Temple's bound by hand for the lowest S level of charges −1, −1, +3 with masses 3, 1, 27

Particles 1, 2 and 3 have charges −1, −1, +3 and masses 3, 1, 27, and move in continuous space. With ħ = 1,
H = p₁²/6 + p₂²/2 + p₃²/54 − 3/r₁ − 3/r₂ + 1/r₁₂,
where r₁ and r₂ are measured from particle 3 and p₃ = −p₁ − p₂.
The S sector has L = 0 and even parity. Its continuum starts at E∞ = −12.15, the 1s energy of the pair (1, 3), whose reduced mass is 2.7. Enclose its lowest level E₁ with a single exponential, relative to the binding energy B = E∞ − E₁.

Bounds are rounded outwards (lower ones down, upper ones up). Gaps and the final percentages come from the printed numbers.

Removing the recoil. Particle 3's kinetic energy and a share of particle 1's attraction form a hydrogenic problem, so p₃²/54 − 0.3/r₁ ≥ −27 × 0.3²/2. That leaves an atom with a fixed centre:
H ≥ H′ = p₁²/6 + p₂²/2 − 2.7/r₁ − 3/r₂ + 1/r₁₂ − 1.215

The next level. Removing the positive term 1/r₁₂ lowers the first levels to −16.65 (1s1s), −13.275 (1s2s) and −12.65 (1s3s). On 1s1s and 1s2s, r₁₂ has the matrix D ≈ [0.5412, −0.1782; −0.1782, 2.011], and by Cauchy–Schwarz 1/r₁₂ is at least the operator that is D⁻¹ on them and 0 elsewhere (Bazley's projection). Adding D⁻¹ to their energies gives [−14.747, 0.169; 0.169, −12.763], with eigenvalues −14.761 and −12.749. 1s3s and the higher states stay put, so, rounding down, E₂ ≥ −12.75. With no level in between, (H − E₁)(H + 12.75) ≥ 0, which is Temple's E₁ ≥ ⟨H⟩ − σ²/(−12.75 − ⟨H⟩) for a state with ⟨H⟩ < −12.75 and variance σ².

An uncorrelated function. Take φ = exp(−8.1r₁ − 2.2r₂), with θᵢ the angle at particle i:
Hφ/φ ≈ −14.6596 − 97/(135r₂) + 1/r₁₂ − 0.66 cos θ₃.
Here ⟨1/r₂⟩ = 2.2, ⟨1/r₁₂⟩ ≈ 2.0207 and ⟨cos θ₃⟩ = 0, so ⟨H⟩ ≈ −14.6596 − 1.5807 + 2.0207 = −14.2196, which rounds up to −14.219. Also ⟨1/r₁₂²⟩ ≈ 7.4304, ⟨1/r₂²⟩ = 9.68, ⟨1/(r₂r₁₂)⟩ ≈ 6.7994, ⟨cos² θ₃⟩ = 1/3 and ⟨cos θ₃/r₁₂⟩ ≈ 0.29061. The covariances of 1/r₂, 1/r₁₂ and cos θ₃ are
[4.840, 2.354, 0; 2.354, 3.347, 0.2906; 0, 0.2906, 0.3333].
Weighted by the coefficients in Hφ/φ, the diagonal gives 2.499 + 3.347 + 0.145 and the cross terms −3.766, so σ² ≈ 2.225. Subtracting 2.225/1.469 gives −15.734 ≤ E₁ ≤ −14.219.

A correlated function. Take φ = exp(−8.1r₁ − 2.6r₂ + 0.35r₁₂):
Hφ/φ ≈ −15.7369 − 41/(135r₂) + 8/(15r₁₂) + 0.945 cos θ₁ + 0.91 cos θ₂ − 0.78 cos θ₃.
Here ⟨1/r₂⟩ = 99189/43510, ⟨1/r₁₂⟩ ≈ 2.0295, ⟨cos θ₁⟩ ≈ 0.29377, ⟨cos θ₂⟩ = 3982/4351 and ⟨cos θ₃⟩ ≈ −0.039545, so ⟨H⟩ ≈ −15.7369 − 0.6923 + 1.0824 + 0.2776 + 0.8328 + 0.0308 = −14.2056, which rounds up to −14.205. The covariances of 1/r₂, 1/r₁₂, cos θ₁, cos θ₂ and cos θ₃ are
[5.36, 2.41, 0.297, −0.229, 0.00989; 2.41, 3.26, −0.0533, −0.166, 0.297; 0.297, −0.0533, 0.307, −0.0205, −0.281; −0.229, −0.166, −0.0205, 0.0368, −0.0282; 0.00989, 0.297, −0.281, −0.0282, 0.331].
Weighted by the coefficients in Hφ/φ, the diagonal gives 0.494 + 0.927 + 0.274 + 0.030 + 0.201 and the cross terms −0.863, so σ² ≈ 1.063. Subtracting 1.063/1.455 gives −14.936 ≤ E₁ ≤ −14.205.

For scale, a separate calculation with 126 Hylleraas terms gives −14.24581 ≤ E₁ ≤ −14.24557, whose upper end gives B ≈ 2.10. These are several choices of exp(−αr₁ − βr₂ + γr₁₂), some tuned on a coarse grid:
choice | α, β, γ | E₁ ≤ | σ² | E₁ ≥ | gap/B
hydrogenic | 8.1, 2.8928…, 0 | −13.944 | 4.61 | −17.81 | 1.8
tuned for ⟨H⟩ at γ = 0 | 8.1, 2.2, 0 | −14.219 | 2.225 | −15.734 | 0.72
tuned for Temple at γ = 0 | 8.1, 2.2, 0 | −14.219 | 2.225 | −15.734 | 0.72
tuned for ⟨H⟩ | 8.1, 2.2, 0.1 | −14.227 | 1.71 | −15.385 | 0.55
tuned for Temple | 8.1, 2.6, 0.35 | −14.205 | 1.063 | −14.936 | 0.35
exact cusps | 8.1, 2.8928…, 0.75 | −14.1279 | 2.538 | −15.970 | 0.88

One more term, ψ = (1 + t f) exp(−8.1r₁ − 2.6r₂ + 0.35r₁₂), with t chosen for the lower bound:
f | t | E₁ ≤ | σ² | E₁ ≥ | gap/B
r₁₂² | −0.12 | −14.175 | 0.895 | −14.804 | 0.30
r₁r₂ cos θ₃ | 0.45 | −14.227 | 0.575 | −14.617 | 0.19
r₂² | 0.34 | −14.1833 | 0.9343 | −14.836 | 0.31
The table leaves out f = r₁₂, (r₁ − r₂)², r₁r₂, r₁, r₂ and (r₁₂ − r₂), each of which removes under 3% of the lower bound's error. For f = r₁r₂ cos θ₃, in Lehmann's form, E₁ ≥ −12.75 + ‖(H + 12.75)ψ‖²/⟨ψ|H + 12.75|ψ⟩ ≈ −12.75 − (3.182 − 1.879t + 2.030t²)/(1.456 + 0.08966t − 0.1193t²), which at t = 0.45 is at least −14.617.

Measured from −14.24557, that function's upper bound is 0.88% of B higher and its lower bound 18% lower, against 110% without repulsion. Bazley's small matrix itself gives E₁ ≥ −14.77, which is 25% lower.